Kambe's coupling scheme for a Heisenberg magnet on a graph of six sites and 13 bonds

Site i has spin sᵢ and spin vector Sᵢ (ħ = 1). Find the lowest eigenvalue E₀, and the fields h at which the magnetization jumps when −hΣᵢ Sᵢᶻ is added, for
  (a) H = 5S₁·S₂ + 6S₁·S₃ + 3S₁·S₄ + 3S₁·S₅ + 3S₁·S₆ + 6S₂·S₃ + 3S₂·S₄ + 3S₂·S₅ + 3S₂·S₆ + 3S₃·S₄ + 3S₃·S₅ + 3S₃·S₆ − S₅·S₆, with all spins 1/2
  (b) H = S₁·S₂ + 4S₁·S₃ + 3S₁·S₄ + 3S₁·S₅ + 3S₁·S₆ + 4S₂·S₃ + 3S₂·S₄ + 3S₂·S₅ + 3S₂·S₆ + 3S₃·S₄ + 3S₃·S₅ + 3S₃·S₆ − 2S₅·S₆, with all spins 1
  (c) H = S₁·S₂ + 2S₁·S₃ + S₁·S₄ + S₁·S₅ + S₁·S₆ + 2S₂·S₃ + S₂·S₄ + S₂·S₅ + S₂·S₆ + S₃·S₄ + S₃·S₅ + S₃·S₆ + 2S₅·S₆, with all spins 1/2
  (d) H = S₁·S₂ + 2S₁·S₃ + S₁·S₄ + S₁·S₅ + S₁·S₆ + 2S₂·S₃ + S₂·S₄ + S₂·S₅ + S₂·S₆ + S₃·S₄ + S₃·S₅ + S₃·S₆ − 2S₅·S₆, with all spins 1/2

(a) Let A = S₁ + S₂, B = A + S₃, C = S₅ + S₆, D = S₄ + C, S = B + D. Then
  H = 5S₁·S₂ + 6A·S₃ − S₅·S₆ + 3B·D = −(1/2)A² + (3/2)B² − (1/2)C² − (3/2)D² + (3/2)S² − 21/4.
These squares commute, a group of spin p has the square p(p + 1), and only the triangle rule ties their spins. For each spin of each group, keep the least sum of the terms within it, with the spins of its two parts that reach it:
  For A, spin 0 gives 0; 1 gives −1
  For B, spin 1/2 from (1, 1/2) gives −1 + 9/8 = 1/8; 3/2 from (1, 1/2) gives −1 + 45/8 = 37/8
  For C, spin 0 gives 0; 1 gives −1
  For D, spin 1/2 from (1/2, 1) gives −1 − 9/8 = −17/8; 3/2 from (1/2, 1) gives −1 − 45/8 = −53/8
  For S, spin 0 from (1/2, 1/2) gives 1/8 − 17/8 = −2; 1 from (1/2, 3/2) gives 1/8 − 53/8 + 3 = −7/2; 2 from (1/2, 3/2) gives 1/8 − 53/8 + 9 = 5/2; 3 from (3/2, 3/2) gives 37/8 − 53/8 + 18 = 16

So E₀ = −7/2 − 21/4 = −35/4, at total spin 1. Minimizing each square separately would give −47/4, 34% too low. The slopes of the lower convex hull of the last line are the fields: the magnetization jumps to 2 at h = 6 and to 3 at h = 27/2.

(b) With the same groups,
  H = S₁·S₂ + 4A·S₃ − 2S₅·S₆ + 3B·D = −(3/2)A² + (1/2)B² − C² − (3/2)D² + (3/2)S² − 2.
The least partial sums are
  For A, spin 0 gives 0; 1 gives −3; 2 gives −9
  For B, spin 0 from (1, 1) gives −3; 1 from (2, 1) gives −9 + 1 = −8; 2 from (2, 1) gives −9 + 3 = −6; 3 from (2, 1) gives −9 + 6 = −3
  For C, spin 0 gives 0; 1 gives −2; 2 gives −6
  For D, spin 0 from (1, 1) gives −2; 1 from (1, 2) gives −6 − 3 = −9; 2 from (1, 2) gives −6 − 9 = −15; 3 from (1, 2) gives −6 − 18 = −24
  For S, spin 0 from (3, 3) gives −3 − 24 = −27; 1 from (2, 3) gives −6 − 24 + 3 = −27; 2 from (1, 3) gives −8 − 24 + 9 = −23; 3 from (1, 3) gives −8 − 24 + 18 = −14; 4 from (1, 3) gives −8 − 24 + 30 = −2; 5 from (2, 3) gives −6 − 24 + 45 = 15; 6 from (3, 3) gives −3 − 24 + 63 = 36

So E₀ = −27 − 2 = −29, at total spin 0 or 1. Minimizing each square separately would give −35, 21% too low. The magnetization jumps to 2 at h = 4, to 3 at h = 9, to 4 at h = 12, to 5 at h = 17 and to 6 at h = 21.

(c) With the same groups,
  H = S₁·S₂ + 2A·S₃ + 2S₅·S₆ + B·D = −(1/2)A² + (1/2)B² + C² − (1/2)D² + (1/2)S² − 3.
The least partial sums are
  For A, spin 0 gives 0; 1 gives −1
  For B, spin 1/2 from (1, 1/2) gives −1 + 3/8 = −5/8; 3/2 from (1, 1/2) gives −1 + 15/8 = 7/8
  For C, spin 0 gives 0; 1 gives 2
  For D, spin 1/2 from (1/2, 0) gives −3/8; 3/2 from (1/2, 1) gives 2 − 15/8 = 1/8
  For S, spin 0 from (1/2, 1/2) gives −5/8 − 3/8 = −1; 1 from (1/2, 1/2) gives −5/8 − 3/8 + 1 = 0; 2 from (1/2, 3/2) gives −5/8 + 1/8 + 3 = 5/2; 3 from (3/2, 3/2) gives 7/8 + 1/8 + 6 = 7

So E₀ = −1 − 3 = −4, at total spin 0. Minimizing each square separately would give −11/2, 38% too low. The magnetization jumps to 1 at h = 1, to 2 at h = 5/2 and to 3 at h = 9/2.

(d) With the same groups,
  H = S₁·S₂ + 2A·S₃ − 2S₅·S₆ + B·D = −(1/2)A² + (1/2)B² − C² − (1/2)D² + (1/2)S².
The least partial sums are
  For A, spin 0 gives 0; 1 gives −1
  For B, spin 1/2 from (1, 1/2) gives −1 + 3/8 = −5/8; 3/2 from (1, 1/2) gives −1 + 15/8 = 7/8
  For C, spin 0 gives 0; 1 gives −2
  For D, spin 1/2 from (1/2, 1) gives −2 − 3/8 = −19/8; 3/2 from (1/2, 1) gives −2 − 15/8 = −31/8
  For S, spin 0 from (1/2, 1/2) gives −5/8 − 19/8 = −3; 1 from (1/2, 3/2) gives −5/8 − 31/8 + 1 = −7/2; 2 from (1/2, 3/2) gives −5/8 − 31/8 + 3 = −3/2; 3 from (3/2, 3/2) gives 7/8 − 31/8 + 6 = 3

So E₀ = −7/2, at total spin 1. Minimizing each square separately would give −9/2, 29% too low. The magnetization jumps to 2 at h = 2 and to 3 at h = 9/2.